Casimir bounds for a Heisenberg magnet in a field on an infinite decorated chain of four sites per cell

Site i has spin sᵢ and spin vector Sᵢ (ħ = 1). H is the sum of h over all shifts of the site numbers by multiples of 4. Enclose the ground-state energy per cell, e₀, for
  (a) h = 4S₁·S₃ + 2S₁·S₅ + S₂·S₃ + 2S₂·S₆ + S₃·S₄ + 2S₃·S₅ + S₃·S₈ − 4(S₁ᶻ + S₂ᶻ + S₃ᶻ + S₄ᶻ), with all spins 1/2
  (b) h = S₁·S₃ + S₁·S₅ + S₂·S₃ + S₂·S₆ + S₃·S₄ + S₃·S₅ + S₃·S₈ − 7(S₁ᶻ + S₂ᶻ + S₃ᶻ + S₄ᶻ), with all spins 5/2

Bounds are rounded outwards (lower ones down, upper ones up). Percentages come from the rounded numbers as printed.

(a) Giving each term its own lowest eigenvalue, e₀ ≥ −71/4. Larger blocks can do better, and the addition of angular momenta solves some of them. Translates of a term count as the same term.

If the spins of two groups of sites add up to p ≥ q, the scalar product of their spin vectors is at least −q(p + 1). Two groups of sites whose spins add up to p and q have, at total spin S, a scalar product of at least [S(S+1) − p(p+1) − q(q+1)]/2. When a block's field μ equals one of its allowed values of S, S(S+1)/2 − μS is least there. Allowing single bonds to take shares of the field, write h as the sum of the left sides in
  2(−S₄ᶻ) ≥ −1
  S₅·S₁ ≥ −(1/2)·(3/2) = −3/4
  S₅·S₁ − (S₁ + S₅)ᶻ ≥ (2 − 2·(3/4))/2 − 1 = −3/4
  2S₅·S₃ ≥ −2·(1/2)·(3/2) = −3/2
  2S₁·S₃ ≥ −3/2
  2[S₁·S₃ − (S₁ + S₃)ᶻ] ≥ 2[(2 − 2·(3/4))/2 − 1] = −3/2
  2[S₆·S₂ − (S₂ + S₆)ᶻ] ≥ −3/2
  S₂·S₃ ≥ −3/4
  S₃·S₄ − (S₃ + S₄)ᶻ ≥ −3/4
  S₃·S₈ − (S₃ + S₈)ᶻ ≥ −3/4
The shared terms add up: −2 − 1 − 1 = −4 for S₄ᶻ, S₃ᶻ; 1 + 1 = 2 for S₁·S₅; −1·2 − 2 = −4 for S₁ᶻ; 2 + 2 = 4 for S₁·S₃; −2·2 = −4 for S₂ᶻ. So e₀ ≥ −43/4 = −10.75.

Allowing stars (a site with some of its neighbours), write h as the sum of the left sides in
  (4/5)(−S₄ᶻ) ≥ −2/5
  (3/5)[S₅·S₁ − (S₁ + S₅)ᶻ] ≥ (3/5)[(2 − 2·(3/4))/2 − 1] = −9/20
  (1/10)[S₅·S₃ − (S₃ + S₅)ᶻ] ≥ (1/10)[(2 − 2·(3/4))/2 − 1] = −3/40
  (23/10)[S₁·S₃ − (S₁ + S₃)ᶻ] ≥ (23/10)[(2 − 2·(3/4))/2 − 1] = −69/40
  2[S₆·S₂ − (S₂ + S₆)ᶻ] ≥ −3/2
  (7/10)S₅·(S₁ + S₃ + S₇ + S₉) ≥ −(7/10)·(1/2)·3 = −21/20
  (4/5)[S₃·(S₄ + S₈) − (3/2)(S₃ + S₄ + S₈)ᶻ] ≥ (4/5)[(15/4 − 3/4 − 2)/2 − 9/4] = −7/5
  S₃·(S₁ + S₂ + S₅) ≥ −(1/2)·(5/2) = −5/4
  (1/5)[S₃·(S₄ + S₅ + S₈) − 2(S₃ + S₄ + S₅ + S₈)ᶻ] ≥ (1/5)[(6 − 3/4 − 15/4)/2 − 4] = −13/20
Here −4/5 − (4/5)·3 − (1/5)·4 = −4 for S₄ᶻ; 3/5 + (7/10)·2 = 2 for S₁·S₅; −(3/5)·2 − 1/10 − 23/10 − (1/5)·2 = −4 for S₁ᶻ; 1/10 + 7/10 + 1 + 1/5 = 2 for S₃·S₅; −1/10 − 23/10 − (4/5)·(3/2) − (1/5)·2 = −4 for S₃ᶻ; 23/10 + 7/10 + 1 = 4 for S₁·S₃; −2·2 = −4 for S₂ᶻ; 4/5 + 1/5 = 1 for S₃·S₄, S₃·S₈. So e₀ ≥ −17/2 = −8.5.

Over all pairs of a group with total spin S, Σ Sᵢ·Sⱼ = [S(S+1) − Σ sᵢ(sᵢ+1)]/2. Allowing fully connected groups, write h as the sum of the left sides in
  −S₄ᶻ ≥ −1/2
  S₁·S₃ − (S₁ + S₃)ᶻ ≥ −3/4
  2[S₆·S₂ − (S₂ + S₆)ᶻ] ≥ −3/2
  S₃·(S₁ + S₂) ≥ −(1/2)·2 = −1
  S₃·(S₄ + S₈) − (3/2)(S₃ + S₄ + S₈)ᶻ ≥ (15/4 − 3/4 − 2)/2 − 9/4 = −7/4
  S₁·S₃ + S₁·S₅ + S₃·S₅ ≥ (3/4 − 3·(3/4))/2 = −3/4
  S₁·S₃ + S₁·S₅ + S₃·S₅ − (3/2)(S₁ + S₃ + S₅)ᶻ ≥ (15/4 − 3·(3/4))/2 − 9/4 = −3/2
Here −1 − 1·3 = −4 for S₄ᶻ, S₁ᶻ; 1 + 1 + 1 + 1 = 4 for S₁·S₃; −1 − 1·(3/2) − 1·(3/2) = −4 for S₃ᶻ; −2·2 = −4 for S₂ᶻ; 1 + 1 = 2 for S₁·S₅, S₃·S₅. So e₀ ≥ −31/4 = −7.75. Allowing bipartite blocks (two groups with every bond between them) gains nothing.

For an upper bound, take the state, repeated every four sites, with
  the singlet S₁·S₃ = −3/4
  S₂ᶻ = S₄ᶻ = 1/2
A bond between separate factors of the state gives ⟨Sᵢᶻ⟩⟨Sⱼᶻ⟩. This gives ⟨h⟩ = 4·(−3/4) + 2·(1/2)·(1/2) − 4 = −13/2 = −6.5.

Hence −7.75 ≤ e₀ ≤ −6.5, a gap of 19% of the trial energy's depth below the spectrum's mean (at 0). A ring of 12 sites gives −6.792 (uncertified).

(b) Term by term, e₀ ≥ −525/4.

Allowing single bonds to take shares of the field, write h as the sum of the left sides in
  3(−S₄ᶻ) ≥ −15/2
  (1/2)[S₅·S₁ − 2(S₁ + S₅)ᶻ] ≥ (1/2)[(6 − 2·(35/4))/2 − 4] = −39/8
  (1/2)[S₅·S₁ − 3(S₁ + S₅)ᶻ] ≥ (1/2)[(12 − 2·(35/4))/2 − 9] = −47/8
  S₅·S₃ − (S₃ + S₅)ᶻ ≥ (2 − 2·(35/4))/2 − 1 = −35/4
  S₁·S₃ − (S₁ + S₃)ᶻ ≥ −35/4
  S₆·S₂ − 3(S₂ + S₆)ᶻ ≥ (12 − 2·(35/4))/2 − 9 = −47/4
  S₂·S₃ − (S₂ + S₃)ᶻ ≥ −35/4
  S₃·S₄ − 2(S₃ + S₄)ᶻ ≥ (6 − 2·(35/4))/2 − 4 = −39/4
  S₃·S₈ − 2(S₃ + S₈)ᶻ ≥ −39/4
Here −3 − 1·2 − 1·2 = −7 for S₄ᶻ; 1/2 + 1/2 = 1 for S₁·S₅; −(1/2)·4 − (1/2)·6 − 1 − 1 = −7 for S₁ᶻ; −1 − 1 − 1 − 1·2 − 1·2 = −7 for S₃ᶻ; −1·6 − 1 = −7 for S₂ᶻ. So e₀ ≥ −303/4 = −75.75.

Allowing stars, write h as the sum of the left sides in
  (2/3)[S₅·S₁ − 2(S₁ + S₅)ᶻ] ≥ (2/3)[(6 − 2·(35/4))/2 − 4] = −13/2
  (1/3)[S₅·S₁ − 3(S₁ + S₅)ᶻ] ≥ (1/3)[(12 − 2·(35/4))/2 − 9] = −47/12
  (7/12)[S₅·S₃ − 2(S₃ + S₅)ᶻ] ≥ (7/12)[(6 − 2·(35/4))/2 − 4] = −91/16
  (7/12)[S₁·S₃ − 2(S₁ + S₃)ᶻ] ≥ −91/16
  (1/12)[S₆·S₂ − 2(S₂ + S₆)ᶻ] ≥ (1/12)[(6 − 2·(35/4))/2 − 4] = −13/16
  (11/12)[S₆·S₂ − 3(S₂ + S₆)ᶻ] ≥ (11/12)[(12 − 2·(35/4))/2 − 9] = −517/48
  (7/12)[S₂·S₃ − 2(S₂ + S₃)ᶻ] ≥ −91/16
  S₃·(S₄ + S₈) − (7/2)(S₃ + S₄ + S₈)ᶻ ≥ (63/4 − 35/4 − 30)/2 − 49/4 = −95/4
  (5/12)S₃·(S₁ + S₂ + S₅) ≥ −(5/12)·(5/2)·(17/2) = −425/48
Here 2/3 + 1/3 = 1 for S₁·S₅; −(2/3)·4 − (1/3)·6 − (7/12)·2 − (7/12)·2 = −7 for S₁ᶻ; 7/12 + 5/12 = 1 for S₃·S₅, S₁·S₃, S₂·S₃; −(7/12)·2 − (7/12)·2 − (7/12)·2 − 1·(7/2) = −7 for S₃ᶻ; 1/12 + 11/12 = 1 for S₂·S₆; −(1/12)·4 − (11/12)·6 − (7/12)·2 = −7 for S₂ᶻ; −1·7 = −7 for S₄ᶻ. So e₀ ≥ −215/3 ≥ −71.6667.

Allowing fully connected groups, write h as the sum of the left sides in
  (1/2)[S₆·S₂ − 3(S₂ + S₆)ᶻ] ≥ −47/8
  (1/2)[S₆·S₂ − 4(S₂ + S₆)ᶻ] ≥ (1/2)[(20 − 2·(35/4))/2 − 16] = −59/8
  S₂·S₃ ≥ −(5/2)·(7/2) = −35/4
  S₃·(S₄ + S₈) − (7/2)(S₃ + S₄ + S₈)ᶻ ≥ −95/4
  S₁·S₃ + S₁·S₅ + S₃·S₅ − (7/2)(S₁ + S₃ + S₅)ᶻ ≥ (63/4 − 3·(35/4))/2 − 49/4 = −35/2
Here 1/2 + 1/2 = 1 for S₂·S₆; −(1/2)·6 − (1/2)·8 = −7 for S₂ᶻ; −1·(7/2) − 1·(7/2) = −7 for S₃ᶻ; −1·7 = −7 for S₄ᶻ, S₁ᶻ. So e₀ ≥ −253/4 = −63.25. Allowing bipartite blocks gains nothing.

For an upper bound, take the state, repeated every eight sites, with
  S₃ and S₁ + S₂ + S₄ (spin 15/2) coupled to spin 5 up, with scalar product −85/4 and ⟨S₁ᶻ⟩ = ⟨S₂ᶻ⟩ = ⟨S₄ᶻ⟩ = 85/36, ⟨S₃ᶻ⟩ = −25/12
  S₅ᶻ = S₆ᶻ = S₈ᶻ = 5/2, S₇ᶻ = −5/2
In a group of sites at its largest spin p, Sᵢ acts as sᵢ/p times the group's spin, and an inner bond gives sᵢsⱼ. The moments follow from a rule: if spins p and q are coupled to total spin S with Sᶻ = S, the first has the mean z component [S(S+1) + p(p+1) − q(q+1)]/(2S + 2). Two cells give e₀ ≤ [−85/12 + (85/36)·(5/2) − 85/12 + (85/36)·(5/2) − 85/12 + (−25/12)·(5/2) + (−25/12)·(5/2) + (5/2)·(−5/2) + (5/2)·(85/36) + (5/2)·(−5/2) + (5/2)·(85/36) + (−5/2)·(5/2) + (−5/2)·(85/36) + (−5/2)·(85/36) − 7·10]/2 = −1955/36 ≤ −54.3055.

Hence −63.25 ≤ e₀ ≤ −54.3055, a gap of 16% of the trial energy's depth below the spectrum's mean (at 0).